Necessary and sufficient conditions for the well e^(−r)/√r to bind

In the continuum in three dimensions, H = −∇² − g v(r) (ħ = 1, mass ½), with v(r) = e^(−r)/√r. For angular momenta ℓ = 0, 1, 3, 4, 5, 7 and 10, bound the coupling at which the first bound state appears.

Bounds and their coefficients are rounded outwards (lower bounds down, sufficient couplings up). The table of lower bounds and the errors come from the printed numbers.

With t = ln r and λ = ℓ + ½, a sector binds exactly when some w(t), which stands for √r times the radial function, has ∫(w′² + λ²w²) dt < g∫q w² dt, where q = r²v. Hölder's inequality and the sharp Sobolev inequality on the line then require g^p I(p) ≥ C(2λ)^(2p−1), with I(p) = ∫q^p dt and C = p^p Γ(p)²/((p − 1)^(p−1) Γ(2p)) (Glaser–Martin–Grosse–Thirring). p = 1 is Bargmann's condition.

I(1) = ∫ √r e^(−r) dr = √π/2 ≈ 0.886227, so g ≥ 2.2567λ
I(5/4) = ∫ r^(7/8) e^(−5r/4) dr ≈ 0.627465, so g ≥ 3.7436λ^(6/5)
I(3/2) = ∫ r^(5/4) e^(−3r/2) dr ≈ 0.455015, so g ≥ 4.3168λ^(4/3)
I(2) = ∫ r²e^(−2r) dr = 1/4 = 0.25, so g ≥ 4.6188λ^(3/2)
I(3) = ∫ r^(7/2) e^(−3r) dr = 35√3 √π/1296 ≈ 0.0829084, so g ≥ 4.4283λ^(5/3)
I(4) = ∫ r⁵e^(−4r) dr = 15/512 ≈ 0.0292969, so g ≥ 4.1474λ^(7/4)
I(6) = ∫ r⁸e^(−6r) dr = 35/8748 ≈ 0.00400091, so g ≥ 3.7446λ^(11/6)
p → ∞ is Hardy's bound. q peaks at r ≈ 1.50, where dq/dr = √r (3/2 − r)e^(−r) vanishes, and q ≤ 0.40992 gives g ≥ 2.4395λ².

The resulting lower bounds on g are:
ℓ | p = 1 | 5/4 | 3/2 | 2 | 3 | 4 | 6 | ∞
0 | 1.12 | 1.629 | 1.713 | 1.632 | 1.39 | 1.23 | 1.05 | 0.609
1 | 3.38 | 6.08 | 7.41 | 8.48 | 8.704 | 8.43 | 7.87 | 5.48
3 | 7.89 | 16.8 | 22.9 | 30.2 | 35.7 | 37.14 | 37.22 | 29.8
4 | 10.1 | 22.7 | 32.0 | 44.0 | 54.3 | 57.6 | 59.014 | 49.3
5 | 12.4 | 28.9 | 41.9 | 59.5 | 75.8 | 81.9 | 85.25 | 73.7
7 | 16.9 | 42.0 | 63.3 | 94.8 | 127 | 140 | 150.5 | 137
10 | 23.6 | 62.9 | 99.2 | 157 | 222 | 254 | 278 | 268

As v never rises, the s wave also needs √g ∫√v dr ≥ π/2 (Calogero–Cohn), and ∫√v dr ≈ 2.06090 gives g ≥ 0.58. Martin's s-wave condition is g² ∫v dr ∫r²v dr ≥ 1. Here ∫v dr = √π ≈ 1.77245 and ∫r²v dr = 3√π/4 ≈ 1.32934, so g ≥ 0.65.

Any trial w gives a sufficient coupling, the left side's integral over the right's. Calogero's has a kink at r = R, and the Sobolev optimizers are smooth.
ℓ = 0: √min(r/R, R/r) with R = 1.3 gives 1/0.49025, or 2.04. √sech(ln(r/1.2)) gives (3π/8)/0.681741, or 1.7281.
ℓ = 1: min(r/R, R/r)^(3/2) with R = 1.4 gives 3/0.24107, or 12.45. sech²(3 ln(r/1.3)/4) gives (24/5)/0.544221, or 8.820.
ℓ = 3: min(r/R, R/r)^(7/2) with R = 1.4 gives 7/0.11359, or 61.7. sech³(7 ln(r/1.4)/6) gives (64/5)/0.340175, or 37.63.
ℓ = 4: min(r/R, R/r)^(9/2) with R = 1.5 gives 9/0.089478, or 100.6. sech⁵(9 ln(r/1.4)/10) gives (1536/77)/0.337501, or 59.106.
ℓ = 5: min(r/R, R/r)^(11/2) with R = 1.5 gives 11/0.073633, or 149.4. sech⁵(11 ln(r/1.4)/10) gives (512/21)/0.283963, or 85.86.
ℓ = 7: min(r/R, R/r)^(15/2) with R = 1.5 gives 15/0.054297, or 277. sech⁸(15 ln(r/1.5)/16) gives (98304/2431)/0.263589, or 153.42.
ℓ = 10: min(r/R, R/r)^(21/2) with R = 1.6 gives 21/0.038776, or 542. sech⁸(21 ln(r/1.5)/16) gives (688128/12155)/0.193238, or 293.0.

A validated node count gives the true thresholds, and relative errors are measured from the middle of its interval. The table has them for the better upper bound and for the best finite p above. Its last columns share out the latter's loss, unless that is negligible, between the two inequalities, in the true state (uncertified).
ℓ | between | upper bound's error | p | its error | Hölder's share | Sobolev's
0 | 1.72514 and 1.72515 | 0.17% | 3/2 | 0.70% | 83% | 17%
1 | 8.7771 and 8.7772 | 0.49% | 3 | 0.83% | 67% | 33%
3 | 37.436 and 37.437 | 0.52% | 6 | 0.58% | 57% | 43%
4 | 59.0736 and 59.0737 | 0.055% | 6 | 0.10% | 71% | 29%
5 | 85.586 and 85.587 | 0.32% | 6 | 0.39% | 58% | 42%
7 | 153.245 and 153.246 | 0.11% | 6 | 1.8% | 54% | 46%
10 | 291.32 and 291.33 | 0.57% | 6 | 4.6% | 53% | 47%